Quantum bond vibrations in a C₂₇H₁₅ skeleton with seven six-membered rings

In a Su–Schrieffer–Heeger model without Coulomb terms, 27 π electrons in all, each of spin ½, move on 27 carbon atoms, bonded along 1–2–3–4–5–6–7–8–9–10–1, 2–27–26–25–4, 3–8, 5–17–16–15–14–6, 7–11–12–13–14, 11–24–23–22–21–12, 13–18–19–20–21. The one-electron matrix h has −t on each of the 33 bonds, and each t is the coordinate of its own untruncated oscillator, with the potential (t − 1)²/κ and the quantum ω. In units of an unstrained bond's hopping, κ = 0.4 and ω = 0.2. Enclose the ground energy E, counted from the free oscillators' zero-point energy.

Bounds are rounded outwards (lower ones down, upper ones up), and both terms of a bond's energy are rounded so as to lower it. The tables' gaps come from the printed numbers.

At t = 1, det(x + h) = x(x − 1)⁵(x + 1)⁵(x² − 3)(x⁶ − 8x⁴ + 14x² − 3)(x⁸ − 17x⁶ + 102x⁴ − 257x² + 229). The occupied Hückel levels are −2.654, −2.365, −2.081, −1.858, −1.732, −1.475, −1.469, −1.000, −1.000, −1.000, −1.000, −1.000, −0.498, 0, the last singly, which give −38.264. A Lewis structure that doubles 2–27, 3–4, 5–17, 6–14, 7–8, 9–10, 11–24, 12–21, 13–18, 15–16, 19–20, 22–23, 25–26, at t = 1.4, gives E ≤ −13·2.4 = −31.2.

At any geometry the electrons' energy is at least −tr|X|, with X = h − μ, and tr|X| ≤ tr(A + XA⁻¹X)/2 for every matrix A > 0. That is quadratic in the t's, so H lies above a set of softened harmonic oscillators. For μ = 0 and a diagonal A, each atom adds −A/2. A bond gains −ct², with c the mean of 1/A on its two atoms, and its ground energy is −c/(1 − κc) + (ω/2)(√(1 − κc) − 1).
A = 2, as in McClelland's bound, gives E ≥ −27·1 − 33(0.625 + 0.0106) = −47.9748. Better, take A = 1.8 on the 15 atoms with two bonds and 2.2 on the twelve atoms with three bonds:
ten bonds of type 2–2: c = 5/9, 1 − κc = 7/9, energy −0.7143 − 0.0119
ten bonds of type 2–3: c = 50/99, 1 − κc = 79/99, energy −0.633 − 0.0107
13 bonds of type 3–3: c = 5/11, 1 − κc = 9/11, energy −0.5556 − 0.0096
So E ≥ −(15·1.8 + 12·2.2)/2 − 10·0.7262 − 10·0.6437 − 13·0.5652 = −47.7466.

From above, relaxing the bonds to t = 1 + κp, with p the bond order, moves the levels to −3.23, −2.90, −2.57, −2.29, −2.15, −1.85, −1.82, −1.24, −1.24, −1.24, −1.24, −1.23, −0.64, 0, at an elastic cost of 4.516. From the unrounded levels, that determinant gives E ≤ −42.775, and mixing in states with one phonon and one electron–hole pair gives E ≤ −42.910 (40 ms). The tables give upper minus lower bound relative to the upper bound's gain over Hückel, here 4.646. The choice A = |X|, with μ at the Fermi level, makes the inequality exact at one geometry, but here μ lies on the half-filled level, so |X| is singular. The first two rows are worked above, and the last bound is a separate certificate with a full matrix A.
A | E ≥ | gap
a number | −47.9748 | 109%
by number of bonds | −47.7466 | 104%
optimized (10 ms) | −43.457 | 12%

The optimized A leaves frequencies of 0.73 to 0.91 times ω. Against the determinant it loses 0.682, 19% of that in the potential's minimum and 81% in zero-point energy, while the phonon admixture gains 0.135. Uncertified:
bonds | relaxed t | mean t in the lower bound
1–2, 2–27, 20–21, 21–22 | 1.22 | 1.22
1–10, 22–23 | 1.28 | 1.27
2–3, 5–6, 6–7, 6–14, 12–21 | 1.21 | 1.21
3–4, 12–13 | 1.22 | 1.21
3–8, 11–12 | 1.20 | 1.20
4–5, 13–14 | 1.17 | 1.17
4–25, 5–17, 13–18, 14–15, 18–19, 25–26 | 1.25 | 1.25
7–8, 7–11 | 1.19 | 1.19
8–9, 11–24 | 1.24 | 1.24
9–10, 15–16, 16–17, 23–24 | 1.26 | 1.26
19–20, 26–27 | 1.28 | 1.28

one change | range of relaxed t | E ≥, optimized A | E ≤ | gap
ω = 0.03 | as above | −42.941 | −42.798 | 3.2%
ω = 0.3 | as above | −43.726 | −42.967 | 16%
ω = 0.5 | as above | −44.238 | −43.066 | 24%
ω = 1 | as above | −45.432 | −43.260 | 43%
κ = 0.1 | 1.04 to 1.07 | −39.626 | −39.431 | 17%
κ = 0.2 | 1.08 to 1.14 | −40.918 | −40.594 | 14%
κ = 0.3 | 1.13 to 1.21 | −42.192 | −41.753 | 13%
κ = 1.2 | 1.45 to 1.87 | −53.372 | −52.114 | 9.1%
κ = 1.5 | 1.54 to 2.11 | −57.047 | −55.556 | 8.6%